Ground-state phase diagram of the Ising model on the layered tetragonal lattice

The infinite layered tetragonal lattice consists of the integer points (x, y, z), with metric R² = 2x² + 2y² + 3z². Each site has a spin σ = ±1, and H = Σ J σᵢσⱼ + Σ Y σᵢσⱼσₖσₗ, counting each pair once, with couplings labelled by symmetry class. Y acts on every image of the rectangle (0,0,0), (1,0,0), (0,0,1), (1,0,1) (2 per site).

class | R² | example | pairs per site
1 | 2 | (0,0,0) to (1,0,0) | 2
2 | 3 | (0,0,0) to (0,0,1) | 1
3 | 4 | (0,0,0) to (1,1,0) | 2

Bound the ground-state energy per site, E₀, for all real J₁, J₂, J₃ and Y.

With spatial averages C = ⟨σᵢσⱼ⟩ and U = ⟨σᵢσⱼσₖσₗ⟩, the energy per site is E = 2J₁C₁ + J₂C₂ + 2J₃C₃ + 2YU. An inequality that holds in every state of a small cluster can be averaged over all the cluster's symmetry images. That makes it a linear constraint on these moments in any configuration, periodic or not. Below, a, b, c, … are the values on a cluster's sites, in order, and brackets give the classes of their pairs.

On the right triangle a (0,0,0), b (1,0,0), c (0,1,0) [ab, ac in class 1; bc in 3], ⟨(b+c−a)²⟩ = 3 − 4C₁ + 2C₃ ≥ 1, as the sum is odd, so L₁ = 1 − 2C₁ + C₃ ≥ 0.
On the sites of L₁, (a+b+c)² ≥ 1 gives L₂ = 1 + 2C₁ + C₃ ≥ 0.
On the rectangle a (0,0,0), b (1,0,0), c (0,0,1), d (1,0,1), add these lines, whose means follow the arrows:
  −(ab + cd) → −2C₁
  abcd → U
Over 2⁴ states the least sum is −1, so L₃ = 1 − 2C₁ + U ≥ 0.
On the sites of L₃, add:
  −(ac + bd) → −2C₂
  abcd → U
Over 2⁴ states the least sum is −1, so L₄ = 1 − 2C₂ + U ≥ 0.
On the sites of L₃, add:
  ac + bd → 2C₂
  abcd → U
Over 2⁴ states the least sum is −1, so L₅ = 1 + 2C₂ + U ≥ 0.
On the sites of L₃, add:
  ab + cd → 2C₁
  abcd → U
Over 2⁴ states the least sum is −1, so L₆ = 1 + 2C₁ + U ≥ 0.

These, with the obvious 1 − C₃ ≥ 0 and 1 − U ≥ 0, enclose a polytope with 8 vertices. As E is linear, its least value at a vertex bounds E₀ from below.

vertex | k with Lₖ = 0 | C₁ | C₂ | C₃ | U | E
I | 1, 3, 4 | 1 | 1 | 1 | 1 | 2J₁ + J₂ + 2J₃ + 2Y
II | 1, 3, 5 | 1 | −1 | 1 | 1 | 2J₁ − J₂ + 2J₃ + 2Y
III | 1, 2, 4 | 0 | 1 | −1 | 1 | J₂ − 2J₃ + 2Y
IV | 1, 2, 5 | 0 | −1 | −1 | 1 | 2Y − J₂ − 2J₃
V | 2, 4, 6 | −1 | 1 | 1 | 1 | J₂ + 2J₃ + 2Y − 2J₁
VI | 2, 5, 6 | −1 | −1 | 1 | 1 | 2J₃ + 2Y − 2J₁ − J₂
VII | 3, 4, 5, 6 | 0 | 0 | 1 | −1 | 2J₃ − 2Y
VIII | 1, 2, 3, 4, 5, 6 | 0 | 0 | −1 | −1 | −2J₃ − 2Y

Periodic structures realize these:
I: σ = +1 everywhere.
II: σ = −1 only where z ≡ 0 mod 2 (2-site cell).
III: σ = −1 only where y ≡ 0 mod 2 (2-site cell).
IV: σ = −1 only where y + z ≡ 0 mod 2 (2-site cell).
V: σ = −1 only where x + y ≡ 0 mod 2 (2-site cell).
VI: σ = −1 only where x + y + z ≡ 0 mod 2 (2-site cell).
VII: σ = +1 only where 2x + 2y + z ≡ 0 mod 4 (4-site cell).
VIII: σ = −1 only at (0,0,0), (1,0,0), (1,0,1), (0,0,3), with periods (2,0,0), (0,2,0), (1,1,2) (8-site cell).

As all 8 are realized, the bound is always exact. A realized vertex is a ground state wherever no adjacent vertex (in brackets) is lower, for example:
VI: J₁ ≥ 0 (II), J₁ ≥ 2J₃ (IV), J₂ ≥ 0 (V), 2J₁ + J₂ ≥ 4Y (VII), 2J₁ + J₂ ≥ 4J₃ + 4Y (VIII).
VII: 2J₁ + J₂ + 4Y ≥ 0 (I), 2J₁ + 4Y ≥ J₂ (II), J₂ + 4Y ≥ 2J₁ (V), 4Y ≥ 2J₁ + J₂ (VI), J₃ ≤ 0 (VIII).
VIII: 2J₁ + J₂ + 4J₃ + 4Y ≥ 0 (I), 2J₁ + 4J₃ + 4Y ≥ J₂ (II), J₂ + 4Y ≥ 0 (III), 4Y ≥ J₂ (IV), J₂ + 4J₃ + 4Y ≥ 2J₁ (V), 4J₃ + 4Y ≥ 2J₁ + J₂ (VI), J₃ ≥ 0 (VII).

The last table starts from the box in which each moment has its own range, and admits the Lₖ by cluster size. It counts the region's vertices and those that a structure realizes. The searches whose results were kept took 0.6 s.

inequalities | vertices | realized | relative volume
none | 16 | 4 | 4.80
up to 3 sites | 12 | 6 | 2.40
up to 4 sites | 8 | 8 | 1.00